Ground-state conditions on ⟨X⟩ for the transverse-field Ising ferromagnet on a six-coordinated hexagonal net, J = (−0.5, −0.5, −1), h = 1.2

Spins 1/2 with Pauli matrices X, Y, Z sit on an infinite six-coordinated hexagonal net. Its 3D cell has six sites (A1 to A6), and A5(1,1,0) is A5 shifted by (1,1,0) cells. Each cell's 18 bonds form three symmetry classes:
class 1, J₁ = −0.5: A1–A4, A1–A6, A2–A3, A2–A5, A3–A5, A4–A6 (making triangles)
class 2, J₂ = −0.5: A1–A5(1,1,0), A1–A5(1,1,−1), A2–A4(0,1,0), A2–A4(0,1,1), A3–A6(−2,0,0), A3–A6(−2,0,1) (making chains)
class 3, J₃ = −1: A1–A2, A1–A3(2,1,−1), A2–A6(−1,1,1), A3–A4(−1,1,0), A4–A5(0,0,−1), A5–A6(−2,−1,0) (making chains)
H = Σ J ZᵢZⱼ − h Σ Xᵢ counts each bond once, with h = 1.2. Bound x, the mean of ⟨X⟩ over the sites, from both sides, for every periodic state that has the least energy per site, e.

Bounds and ranges are rounded outwards (lower ends down, upper ends up). Widths and percentages come from the printed numbers.

Let z₁, z₂, z₃ be the means of ⟨ZZ⟩ over each class and x that of ⟨X⟩ over the sites. Then e = −0.5 z₁ − 0.5 z₂ − z₃ − 1.2 x. A ground state is stationary, ⟨[H, O]⟩ = 0 for any local O. It is also stable, ⟨P†[H, P]⟩ ≥ 0, as no local operator P can lower its energy (Bratteli–Kishimoto–Robinson). Both conditions are linear in the state, so they survive averaging over symmetries.

Call A1 site 0 and its neighbours A4, A6, A5(1,1,0), A5(1,1,−1), A2, A3(2,1,−1) sites 1 to 6. Then
  [H, Z₀]/2i = 1.2 Y₀
  [H, Y₀]/2i = −1.2 Z₀ + 0.5 X₀Z₁ + 0.5 X₀Z₂ + 0.5 X₀Z₃ + 0.5 X₀Z₄ + X₀Z₅ + X₀Z₆
For P = aZ₀ + ibY₀, stability reads a²(1.2 x) + 2ab(1.2) + b²(1.2 x + z₁ + z₂ + 2z₃) ≥ 0 for all real a and b. So x > 0 and, since |⟨ZZ⟩| ≤ 1, the determinant gives 1.2 x² + 4x ≥ 1.2. That alone proves x ≥ 0.276.
Stationarity of Y₀Z₁, with equivalent strings merged, is
  0.5 x + 1.2 ⟨Y₀Y₁⟩ − 1.2 z₁ + 0.5 ⟨X₀Z₁Z₂⟩ + 0.5 ⟨X₀Z₁Z₃⟩ + 0.5 ⟨X₀Z₁Z₄⟩ + ⟨X₀Z₁Z₅⟩ + ⟨X₀Z₁Z₆⟩ = 0.

Any state bounds e from above. These repeat a unit along the given cell vectors, perhaps with commuting or disjoint gates on top, so that interval arithmetic can evaluate them on the infinite lattice.
optimized unit | repeated by | e ≤
six unentangled spins | (1,0,0) (0,1,0) (0,0,1) | −2.18 + 10⁻⁶
six spins with 18 commuting gates exp(−iθSᶻSᶻ), one a bond, in local axes | (1,0,0) (0,1,0) (0,0,1) | −2.1809
one 14-site and one 10-site cluster | (1,2,−2) (1,0,0) (0,1,1) | −2.1806
one 12-site cluster joined by two 4-site gates | (1,1,−1) (1,0,0) (0,1,1) | −2.1806

The matrix ⟨P†Q⟩ over any list of operators is positive semidefinite in every state. A ground state averaged over symmetries keeps its energy, so entries can be equated under translations and 12 point operations, and many vanish or coincide by spin symmetries and time reversal. Optimizing over the remaining entries, or moments, is a semidefinite program, whose dual certificate is verified in interval arithmetic. The list is centred on A1, with 1 included, and reach is the sum of an operator's sites' distances from the centre, in bonds. This positivity uses X, Y, Z to reach 2 (105); H's own bond strings to reach 2 (7); other Pauli strings on bonds to reach 2 (56). Stability uses X, Y, Z to reach 1 (21); bond strings to reach 1 (54). The equations come from those short products O of two listed operators whose commutator needs no new moment. Each row minimizes and maximizes x, and also e where no trial energy is assumed.
row | constraints | moments | equations | x | width, of the possible 2 | e | seconds for x
1 | positivity, and e at most the unentangled state's | 921 | 0 | 0.267 to 0.350 | 4.2% | ≥ −2.1832 | 1
2 | positivity, and e at most the best trial state's | 921 | 0 | 0.274 to 0.343 | 3.5% | ≥ −2.1832 | 1
3 | positivity and stationarity, with no trial state | 921 | 18 | −0.883 to 0.885 | 88% | −2.1831 to 1.6973 | 1
4 | row 3, and stability for P on one site | 921 | 18 | 0.299 to 0.885 | 29% | −2.1831 to −1.2132 | 1
5 | row 3, and stability for sums of one-site operators | 921 | 18 | 0.300 to 0.870 | 29% | −2.1831 to −1.3177 | 1
6 | row 5, with bond strings in those sums | 1261 | 60 | 0.303 to 0.861 | 28% | −2.1825 to −1.3991 | 3
7 | row 6 without stationarity | 1261 | 0 | 0.303 to 0.868 | 28% | −2.1826 to −1.3791 | 3
8 | row 6, and e at most the best trial state's | 1261 | 60 | 0.303 to 0.312 | 0.45% | ≥ −2.1825 | 3
9 | row 8 with longer lists | 2422 | 112 | 0.303 to 0.312 | 0.45% | ≥ −2.1822 | 21

Row 9 takes H's own bond strings to reach 4 (44) for positivity and bond strings to reach 2 (63) for stability. The trial energy alone (row 2) leaves a window of 0.069, stability and stationarity alone (row 6) leave 0.558, and together (row 8) they leave 0.009. With no wavefunction at all, the conditions prove e ≤ −1.3991, which is weaker than even the unentangled state.

The rows' certificates aren't printed. Row 9 gives the best lower bound on e, and a trial state the best upper one. So −2.1822 ≤ e ≤ −2.1809. Quantum Monte Carlo on 1296 sites at temperature 1/10 gives an uncertified −2.1805 ± 0.0004, which is 0.0004 above the upper bound, but within its error of it.
The result is 0.303 ≤ x ≤ 0.312, from row 8. The unentangled state has 0.300, which is ruled out, and the best trial state has 0.303. Row 8 also bounds other symmetry-averaged means:
mean | proved range
z₁ | 0.901 to 0.909
z₂ | 0.901 to 0.909
z₃ | 0.903 to 0.910
ZZ on A1–A4(0,1,0) (2 steps apart) | 0.899 to 0.909
ZZ on A1–A1(0,0,1) (2 steps apart) | 0.898 to 0.909
ZZ on A1–A2(1,0,0) (3 steps apart) | 0.894 to 0.912

At other fields, row 6 needs no trial state to give:
h | x | e | width of e's range, relative to its lower end
0.45 | 0.112 to 0.738 | −2.0254 to −0.6618 | 67%
0.7 | 0.175 to 0.786 | −2.0616 to −0.9140 | 56%
0.95 | 0.239 to 0.828 | −2.1138 to −1.1591 | 45%
1.45 | 0.368 to 0.888 | −2.2677 to −1.6369 | 28%
1.7 | 0.433 to 0.908 | −2.3698 to −1.8739 | 21%
2.2 | 0.568 to 0.936 | −2.6263 to −2.3492 | 11%